A characteristic polynomial for the Ising model in a tilted field on a triangle

The bonds ⟨ij⟩ are 1–2, 1–3, 2–3. With Pauli matrices, H = Σ J ZᵢZⱼ − Σ h Xᵢ − Σ b Zᵢ. Enclose the lowest eigenvalue E₀ for
  (a) J = −3; h = 1; b = 2
  (b) J = 1; h = 2; b = 1
  (c) J = −2; h = 2; b = 1
  (d) J = −1; h = 1; b = 2

Bounds are rounded outwards (lower ones down, upper ones up). Percentages come from the rounded numbers as printed.

(a) No off-diagonal element is positive, so by Perron–Frobenius some ground state is nonnegative and has every symmetry. Up to the site permutations (1 2 3) and (1 2), the amplitudes (with their weights) are ψ₁ on ↑↑↑ (1), ψ₂ on ↓↑↑ (3), ψ₃ on ↓↓↑ (3), ψ₄ on ↓↓↓ (1). The weight w counts the configurations that share an amplitude. H is symmetric for the squared norm Σ wψ², and ⟨H⟩ = Σ wψ(Hψ)/Σ wψ². On the amplitudes, H acts as
  (Hψ)₁ = −15ψ₁ − 3ψ₂
  (Hψ)₂ = −ψ₁ + ψ₂ − 2ψ₃
  (Hψ)₃ = −2ψ₂ + 5ψ₃ − ψ₄
  (Hψ)₄ = −3ψ₃ − 3ψ₄
The sums of the principal minors, size by size, are −15 + 1 + 5 − 3 = −12; −18 − 75 + 45 + 1 − 3 − 18 = −68; −30 + 54 + 270 − 6 = 288; 144. So q(x) = det(x − H) = x⁴ + 12x³ − 68x² − 288x + 144.

Expand about a whole number just below the spectrum: q(−16 + u) = u⁴ − 52u³ + 892u² − 5280u + 3728. The roots u are real because H is Hermitian, and positive because the signs alternate. With cₖ the coefficient of uᵏ, Σ 1/u = −c₁/c₀ and Σ 1/u² = (c₁² − 2c₀c₂)/c₀², and each sum exceeds the term of the lowest root. Σ 1/u = 330/233 gives E₀ ≥ −15.2940 (Newton's step), and Σ 1/u² = (5280² − 2·3728·892)/3728² gives E₀ ≥ −16 + 3728/√21227648 ≥ −15.1909. The quotient of the sums is a weighted mean of the roots, so E₀ ≤ −16 + 5280·3728/21227648 ≤ −15.0727. The trial state ψ = (12, 1, 0, 0) has Hψ = (−183, −11, −2, 0) and ⟨H⟩ = (−2196 − 33)/(144 + 3) = −743/49 ≤ −15.1632.

Hence −15.1909 ≤ E₀ ≤ −15.1632, a gap of 17% of the trial energy's depth below the best unsymmetrized configuration (at −15). Numerically (uncertified) E₀ ≈ −15.1877, so the upper bound has 88% of the slack.

(b) Now
  (Hψ)₁ = −6ψ₂
  (Hψ)₂ = −2ψ₁ − 2ψ₂ − 4ψ₃
  (Hψ)₃ = −4ψ₂ − 2ψ₄
  (Hψ)₄ = −6ψ₃ + 6ψ₄
The minors add to −2 + 6 = 4; −12 − 16 − 12 − 12 = −52; −72 − 72 = −144; 144. So q(x) = x⁴ − 4x³ − 52x² + 144x + 144.

Now q(−7 + u) = u⁴ − 32u³ + 326u² − 1088u + 361. Σ 1/u = 1088/361 gives E₀ ≥ −6.6682, and Σ 1/u² = (1088² − 2·361·326)/361² gives E₀ ≥ −7 + 361/√948372 ≥ −6.6294. Their quotient gives E₀ ≤ −7 + 1088·361/948372 ≤ −6.5858. The trial state ψ = (8, 9, 6, 3) has Hψ = (−54, −58, −42, −18) and ⟨H⟩ = (−432 − 1566 − 756 − 54)/(64 + 243 + 108 + 9) = −351/53 ≤ −6.6226.

Hence −6.6294 ≤ E₀ ≤ −6.6226, a gap of 0.15% of the trial energy's depth below the best unsymmetrized configuration (at −2). Numerically E₀ ≈ −6.62829, so the upper bound has 84% of the slack.

(c) Now
  (Hψ)₁ = −9ψ₁ − 6ψ₂
  (Hψ)₂ = −2ψ₁ + ψ₂ − 4ψ₃
  (Hψ)₃ = −4ψ₂ + 3ψ₃ − 2ψ₄
  (Hψ)₄ = −6ψ₃ − 3ψ₄
The minors add to −9 + 1 + 3 − 3 = −8; −21 − 27 + 27 − 13 − 3 − 21 = −58; 81 + 63 + 189 + 27 = 360; 9. So q(x) = x⁴ + 8x³ − 58x² − 360x + 9.

Now q(−11 + u) = u⁴ − 36u³ + 404u² − 1504u + 944. Σ 1/u = 94/59 gives E₀ ≥ −10.3724, and Σ 1/u² = (1504² − 2·944·404)/944² gives E₀ ≥ −11 + 944/√1499264 ≥ −10.2291. Their quotient gives E₀ ≤ −11 + 1504·944/1499264 ≤ −10.0530. The trial state ψ = (10, 2, 1, 1) has Hψ = (−102, −22, −7, −9) and ⟨H⟩ = (−1020 − 132 − 21 − 9)/(100 + 12 + 3 + 1) = −591/58 ≤ −10.1896.

Hence −10.2291 ≤ E₀ ≤ −10.1896, a gap of 3.3% of the trial energy's depth below the best unsymmetrized configuration (at −9). Numerically E₀ ≈ −10.2200, so the upper bound has 77% of the slack.

(d) Now
  (Hψ)₁ = −9ψ₁ − 3ψ₂
  (Hψ)₂ = −ψ₁ − ψ₂ − 2ψ₃
  (Hψ)₃ = −2ψ₂ + 3ψ₃ − ψ₄
  (Hψ)₄ = −3ψ₃ + 3ψ₄
The minors add to −9 − 1 + 3 + 3 = −4; 6 − 27 − 27 − 7 − 3 + 6 = −52; 54 + 18 − 54 − 18 = 0; 144. So q(x) = x⁴ + 4x³ − 52x² + 144.

Now q(−10 + u) = u⁴ − 36u³ + 428u² − 1760u + 944. Σ 1/u = 110/59 gives E₀ ≥ −9.4637, and Σ 1/u² = (1760² − 2·944·428)/944² gives E₀ ≥ −10 + 944/√2289536 ≥ −9.3762. Their quotient gives E₀ ≤ −10 + 1760·944/2289536 ≤ −9.2743. The trial state ψ = (8, 1, 0, 0) has Hψ = (−75, −9, −2, 0) and ⟨H⟩ = (−600 − 27)/(64 + 3) = −627/67 ≤ −9.3582.

Hence −9.3762 ≤ E₀ ≤ −9.3582, a gap of 5.0% of the trial energy's depth below the best unsymmetrized configuration (at −9). Numerically E₀ ≈ −9.3730, so the upper bound has 82% of the slack.